A donor in a prolate valley and a magnetic field

The masses along x, y and z are 1, 1 and 2. In effective atomic units H = ½(p_x + A_x)² + ½(p_y + A_y)² + 0.25p_z² − 1/r, with A = 0.25(−y, x, 0) for a field B = 0.5. Enclose E, the second level with L_z = m = −1 and even parity under z → −z, in the 3D continuum.

Bounds are rounded outwards (lower ones down, upper ones up). Gaps and percentages come from the printed numbers.

Without the attraction the spectrum starts at E₀ = 0.25, the lowest Landau level.

Lowering every inverse mass to 0.5 and dropping the harmonic term leaves a Coulomb level with n = 3, so E ≥ −1/(2·0.5·3²) − 0.25 ≥ −0.3612.

To prove E ≥ ε, show that H − ε has at most one negative eigenvalue. For a share t of the kinetic energy, write H − ε = [t(p² + λ²)/2 − 1/r] + W. The bracket is diagonal in the Sturmians, which are Coulomb functions with the common exponent λ and ⟨1/r⟩ = 1. Its entries are tλn − 1, with n = radial nodes + ℓ + 1, so only the first few are negative. W is a sum of squares ‖Xψ‖². Projecting each Xψ on a few Sturmians can only lower it, and leaves a finite matrix (Bazley–Fox).

Take t = 0.5, λ = 0.36 and ε = −0.0325, so that W = 0.25|p_x − ip_y − 0.25i(x − iy)|² + 0.015625(x² + y²) + 0.0001 in this sector, where |X|² means X†X. Drop the last term, which is positive. Let c₁ to c₈ be ψ's coefficients on (nℓ) = 2p, 3p, 4p, 4f, 5p, 5f, 6p, 6f. The bracket is nonnegative on all others, and on these it gives
  −0.64c₁² − 0.46c₂² − 0.28c₃² − 0.28c₄² − 0.1c₅² − 0.1c₆² + 0.08c₇² + 0.08c₈².
Projected on n ≤ 4, the term in |p_x − ip_y − 0.25i(x − iy)|² adds
  2.767(c₁ − 1.909c₂ + 1.442c₃ − 0.7354c₄ − 0.4453c₅ + 0.2981c₆ + 0.04242c₇ − 0.02777c₈)²
  + 4.062(c₂ − 2.390c₃ + 0.3163c₄ + 1.829c₅ − 0.8093c₆ − 0.4434c₇ + 0.2903c₈)².
The term in x² + y² adds
  4.019(c₁ − (3/2)c₂ + (3√10/10)c₃ − (2√15/15)c₄ − (√5/10)c₅ + (√30/30)c₆)²
  + 7.033(c₂ − (3√10/5)c₃ + (8√15/105)c₄ + (3√5/5)c₅ − 0.5738c₆ − (2√35/35)c₇ + (2√15/35)c₈)²
  + 3.684(c₃ − (25√2/22)c₅ + (2√14/11)c₇)²
  + 4.210(c₄ − (29√2/44)c₆ + (3/11)c₈)²
  + 0.5328(c₅ − (2√7/7)c₇)²
  + 2.466(c₆ − (√2/3)c₈)².
The sum has the diagonal 6.15, 29.8, 61.3, 7.52, 36.9, 11.4, 3.70, 1.63. Eliminating c₈ down to c₁ gives the pivots 1.63, 3.02, 1.04, 3.03, 1.07, 1.31, −1.07, 0.415. With only one negative pivot, E ≥ −0.0325.

Now every square is projected on n ≤ N + 1 and ℓ ≤ max ℓ + 1. The upper bound is Rayleigh–Ritz's on n ≤ N, with its own λ, and both are checked in interval arithmetic.
N | max ℓ | functions | λ | t | lower | upper | gap/binding | seconds, given λ
3 | 2 | 2 | 1 | 0.25 | −0.001 | 0.47 | 3.1 | 0.05
4 | 3 | 4 | 1.1 | 0.19 | 0.040 | 0.148 | 0.70 | 0.05
6 | 5 | 9 | 1.1 | 0.144 | 0.0903 | 0.107 | 0.11 | 0.05
8 | 7 | 16 | 1.1 | 0.139 | 0.09560 | 0.0991 | 0.023 | 0.05
11 | 10 | 30 | 1.5 | 0.094 | 0.096147 | 0.09662 | 0.0031 | 0.05
15 | 14 | 56 | 1.5 | 0.094 | 0.0962085 | 0.096235 | 1.7e-4 | 0.07
21 | 18 | 108 | 2 | 0.061 | 0.09621212 | 0.0962134 | 8.3e-6 | 0.08
29 | 22 | 198 | 2.5 | 0.042 | 0.096212311 | 0.096212384 | 4.7e-7 | 0.1
The binding energy obeys 0.153787616 ≤ E₀ − E ≤ 0.153787689, and relative gaps use its lower end. The earlier lower bounds fall short of the best upper one by 297% (heaviest mass) and 84% (the worked projection).

At N = 15 and ε = 0.0962085, W = 0.453|p_x − ip_y − 0.25i(x − iy)|² + 0.0029375(x² + y²) + 0.203p_z² + 0.0010415. Without the term in |p_x − ip_y − 0.25i(x − iy)|², the bound is −0.21; without x² + y², the bound is 0.074; without p_z², the bound is −0.03.

Keeping only the lowest angular momenta, at N = 15 and the same λ, with t searched afresh:
max ℓ | its weight in ψ at N = 29 (uncertified) | lower | upper
1 | 0.2170 | 0.061 | 0.36
3 | 0.6533 | 0.0894 | 0.123
5 | 0.1082 | 0.0947 | 0.1026
7 | 0.0180 | 0.09593 | 0.0978
9 | 0.0030 | 0.096157 | 0.09660

The best Ritz function's moments (uncertified) are ⟨1/r⟩ ≈ 0.230, ⟨x² + y²⟩ ≈ 7.38, ⟨z²⟩ ≈ 21.3, ⟨p_x² + p_y²⟩ ≈ 0.555 and ⟨p_z²⟩ ≈ 0.272.

Other levels, bounded the same way:
sector | level | lower | upper | level − E ≥ | ≤
m = 0, even in z | 1 | −0.57827 | −0.57818 | −0.67449 | −0.67439
m = 0, odd in z | 1 | −0.06551 | −0.06550 | −0.16173 | −0.16171
m = −1, odd in z | 1 | 0.02799 | 0.02801 | −0.06823 | −0.06820
m = −1, even in z | 1 | −0.13362 | −0.13360 | −0.22984 | −0.22981

Varying B:
B | E₀ | binding at least | at most
0.15 | 0.075 | 0.11368 | 0.11370
0.35 | 0.175 | 0.14046 | 0.14047
0.5 | 0.25 | 0.15378 | 0.15379
0.7 | 0.35 | 0.16729 | 0.16731